Lattice gas on the Shastry–Sutherland lattice, with V₁, V₂, V₃ and V₆

The infinite Shastry–Sutherland lattice has sites (1,−2), (−2,−1), (2,1), (−1,2), repeated with periods (6,0) and (0,6), with metric R² = x² + y². Each site has an occupation n = 0 or 1, and H = Σ V nᵢnⱼ, counting each pair once, with couplings labelled by symmetry class.

class | R² | example | pairs per site
1 | 8 | (4,−1) to (2,1) | 1/2
2 | 10 | (2,1) to (−1,2) | 2
3 | 20 | (−2,−1) to (2,1) | 1
6 | 36 | (−4,1) to (2,1) | 2

Bound the least energy per site E₀ at each density θ from 0 to 1/2, for (V₁, V₂, V₃, V₆) = (5, 2, 1, −3), (10, 7, 6, 1) and (20, 2, 4, 1).

With spatial averages θ = ⟨n⟩ and P = ⟨nᵢnⱼ⟩, the energy per site is E = (1/2)V₁P₁ + 2V₂P₂ + V₃P₃ + 2V₆P₆. An inequality that holds in every state of a small cluster can be averaged over all the cluster's symmetry images. That makes it a linear constraint on these moments in any configuration, periodic or not. Below, a, b, c, … are the values on a cluster's sites, in order, and brackets give the classes of their pairs. Coexisting domains of two structures attain the chord between their points (θ, E). Kanamori's method proves a chord to be E₀ by writing E minus the chord as a sum of nonnegative terms.

For (5, 2, 1, −3), E = (5/2)P₁ + 4P₂ + P₃ − 6P₆. A search of periodic cells suggests these structures, with moments (θ, P₁, P₂, P₃, P₆):
I: the empty lattice; (0, 0, 0, 0, 0); E = 0
II: particles only where x + y ≡ 1 mod 3 (4-site cell); (1/4, 0, 0, 0, 1/4); E = −3/2
III: particles only where y ≡ 1 mod 3 (4-site cell); (1/2, 0, 1/4, 0, 1/2); E = −2

On the pair a (−4,1), b (2,1) [in class 6], L₁ = ⟨a(1−b)⟩ = θ − P₆ ≥ 0.
Chord I–II is exact, as E + 6θ = 6L₁ + (5/2)P₁ + 4P₂ + P₃ ≥ 0.
On the triangle a (1,−2), b (−1,2), c (1,4) [bc in class 1; ab in 3; ac in 6], the integer N = b+c−a has ⟨N⟩ = θ and ⟨N²⟩ = 3θ + 2P₁ − 2P₃ − 2P₆, so N(N−1) ≥ 0 gives L₂ = θ + P₁ − P₃ − P₆ ≥ 0.
On the square a (1,−2), b (−2,−1), c (2,1), d (−1,2) [ab, ac, bd, cd in 2; ad, bc in 3], N = a+b+c+d has ⟨N⟩ = 4θ and ⟨N²⟩ = 4θ + 8P₂ + 4P₃, so (N−1)(N−2) ≥ 0 gives L₃ = 1 − 4θ + 4P₂ + 2P₃ ≥ 0.
Chord II–III is exact, as E − (−2θ − 1) = 5L₁ + L₂ + L₃ + (3/2)P₁ ≥ 0.

So at chemical potential μ the ground state has θ = 1/4 for −6 < μ < −2. A linear program at fixed θ also bounds E₀, starting from the range that the one-site moment leaves each term alone (Fréchet's inequalities). The table gives its bound at the θ of II and III as larger clusters are admitted, and the worst gap there, relative to the 19/8 by which III beats a random arrangement with the same θ, which has E = 3/8.

θ | 1/4 | 1/2 | gap
each term alone (Fréchet) | −3/2 | −3 | 42%
plus L on ≤ 3 sites | −3/2 | −3 | 42%
plus L on ≤ 4 sites | −3/2 | −2 | 0

For (10, 7, 6, 1), E = 5P₁ + 14P₂ + 6P₃ + 2P₆. The candidates are:
I: θ = 0, E = 0
IV: particles only at (4,−7), (−1,−4), (7,−2), (2,1), (−7,2), (−2,5), (8,7), (−5,10), with periods (18,0), (0,18) (36-site cell); (2/9, 0, 0, 0, 0); E = 0
V: particles only where y ≡ 1, 8 mod 12 (8-site cell); (1/4, 0, 0, 0, 1/8); E = 1/4
VI: particles only where y ≡ 1, 5 mod 9 (12-site cell); (1/3, 0, 0, 1/6, 1/6); E = 4/3
VII: particles only where y ≡ 1, 4, 8, 11 mod 15 (20-site cell); (2/5, 0, 1/10, 1/10, 1/5); E = 12/5
III: θ = 1/2, E = 9/2

Chord I–IV is exact, as E = 5P₁ + 14P₂ + 6P₃ + 2P₆ ≥ 0.
On (4,−1), (−1,2), (1,4) [bc in 1; ab, ac in a further class 5, with R² = 34], (b+c−a)(b+c−a−1) ≥ 0 gives θ + P₁ − 2P₅ ≥ 0. On a (1,−2), b (−2,−1), c (2,1), d (−1,2), e (1,4) [de in 1; ab, ac, bd, cd, ce in 2; ad, bc in 3; be in 5; ae in 6], N = a+b+c+d+e has ⟨N⟩ = 5θ and ⟨N²⟩ = 5θ + 2P₁ + 10P₂ + 4P₃ + 2P₆ + 2P₅, so (N−1)(N−2) ≥ 0 gives 1 − 5θ + P₁ + 5P₂ + 2P₃ + P₆ + P₅ ≥ 0. Adding these two with weights 1 and 2 cancels P₅ and leaves L₄ = 2 − 9θ + 3P₁ + 10P₂ + 4P₃ + 2P₆ ≥ 0.
Chord IV–V is exact, as E − (9θ − 2) = L₄ + 2P₁ + 4P₂ + 2P₃ ≥ 0.
Chord V–VI is exact, as E − (13θ − 3) = L₃ + L₄ + 2P₁ ≥ 0.
On a (1,−2), b (2,1), c (−1,2), d (1,4) [cd in 1; ab, bc, bd in 2; ac in 3; ad in 6], N = a+b+c+d has ⟨N⟩ = 4θ and ⟨N²⟩ = 4θ + 2P₁ + 6P₂ + 2P₃ + 2P₆, so (N−1)(N−2) ≥ 0 gives L₅ = 1 − 4θ + P₁ + 3P₂ + P₃ + P₆ ≥ 0.
Chord VI–VII is exact, as E − (16θ − 4) = 2L₃ + 2L₅ + 3P₁ ≥ 0.
On (4,−1), (−1,2), (1,4) [bc in 1; ab, ac in 5], (b+c−a)(b+c−a−1) ≥ 0 gives θ + P₁ − 2P₅ ≥ 0. On a (1,−2), b (−2,−1), c (2,1), d (−1,2), e (1,4) [de in 1; ab, ac, bd, cd, ce in 2; ad, bc in 3; be in 5; ae in 6], N = a+b+c+2d+e has ⟨N⟩ = 6θ and ⟨N²⟩ = 8θ + 4P₁ + 14P₂ + 6P₃ + 2P₆ + 2P₅, so (N−2)(N−3) ≥ 0 gives 3 − 11θ + 2P₁ + 7P₂ + 3P₃ + P₆ + P₅ ≥ 0. Adding these two with weights 1 and 2 cancels P₅ and leaves L₆ = 6 − 21θ + 5P₁ + 14P₂ + 6P₃ + 2P₆ ≥ 0.
Chord VII–III is exact, as E − (21θ − 6) = L₆ ≥ 0.
So θ = 2/9 for 0 < μ < 9, θ = 1/4 for 9 < μ < 13, θ = 1/3 for 13 < μ < 16 and θ = 2/5 for 16 < μ < 21. At θ = 1/2 the linear program's bound, with Fréchet's inequalities always kept, drops from 9/2 to 4 without L₆. No other single L matters there.

For (20, 2, 4, 1), E = 10P₁ + 4P₂ + 4P₃ + 2P₆. The candidates are:
I: θ = 0, E = 0
IV: θ = 2/9, E = 0
VIII: particles only at (4,−7), (−4,−5), (−7,−4), (1,−2), (10,−1), (2,1), (5,2), (−5,4), (−2,5), (8,7), (−1,8), (7,10), with periods (18,0), (0,18) (36-site cell); (1/3, 0, 1/9, 0, 0); E = 4/9
IX: particles only at (1,−2), (2,1), (1,4), (−2,5), (1,10), with periods (6,6), (−6,12) (12-site cell); (5/12, 0, 1/6, 0, 1/4); E = 7/6
III: θ = 1/2, E = 2

Chord I–IV is exact, as E = 10P₁ + 4P₂ + 4P₃ + 2P₆ ≥ 0.
On a (1,−2), b (−2,−1), c (−4,1), d (2,1), e (−1,2), f (1,4), add these lines, whose means follow the arrows:
  −c − 2(a + b + d + e) → −9θ
  2bc + ef → 3P₁
  2(ab + ad + be + de) + ce → 9P₂
  2(ae + bd) → 4P₃
  2cd + af → 3P₆
  ac − cf → 0, in class 5
Over 2⁶ states the least sum is −2, so L₇ = 2 − 9θ + 3P₁ + 9P₂ + 4P₃ + 3P₆ ≥ 0.
Chord IV–VIII is exact, as E − (4θ − 8/9) = (4/9)L₇ + (26/3)P₁ + (20/9)P₃ + (2/3)P₆ ≥ 0.
On the sites of L₂, (a+b+c−1)(a+b+c−2) ≥ 0 gives L₈ = 1 − 3θ + P₁ + P₃ + P₆ ≥ 0.
On a (5,−4), b (1,−2), c (7,−2), d (−2,−1), e (4,−1), f (2,1), g (−1,2), k (5,2), l (1,4), m (4,5), add:
  −2(a + c + d + m) − 4(b + e + f + k) − 6(g + l) → −36θ
  6gl + 3ac + 2ef → 11P₁
  3(fg + fl) + 2(ae + ce) + bd + be + bf + dg + ek + fk + km + lm → 18P₂
  3(ab + bg + ck + kl) + 2(df + fm) → 16P₃
  3(bl + gk) + de + em → 8P₆
  dl + gm − (af + cf) → 0, in class 5
Over 2¹⁰ states the least sum is −10, so L₉ = 10 − 36θ + 11P₁ + 18P₂ + 16P₃ + 8P₆ ≥ 0.
Chord VIII–IX is exact, as E − ((26/3)θ − 22/9) = (2/9)L₈ + (2/9)L₉ + (22/3)P₁ + (2/9)P₃ ≥ 0.
Chord IX–III is exact, as E − (10θ − 3) = L₃ + 2L₈ + 8P₁ ≥ 0.
So θ = 2/9 for 0 < μ < 4, θ = 1/3 for 4 < μ < 26/3 and θ = 5/12 for 26/3 < μ < 10. At θ = 1/2 the linear program's bound drops from 2 to 16/9 without L₈. No other single L matters there.

The searches whose results were kept took 0.6 s.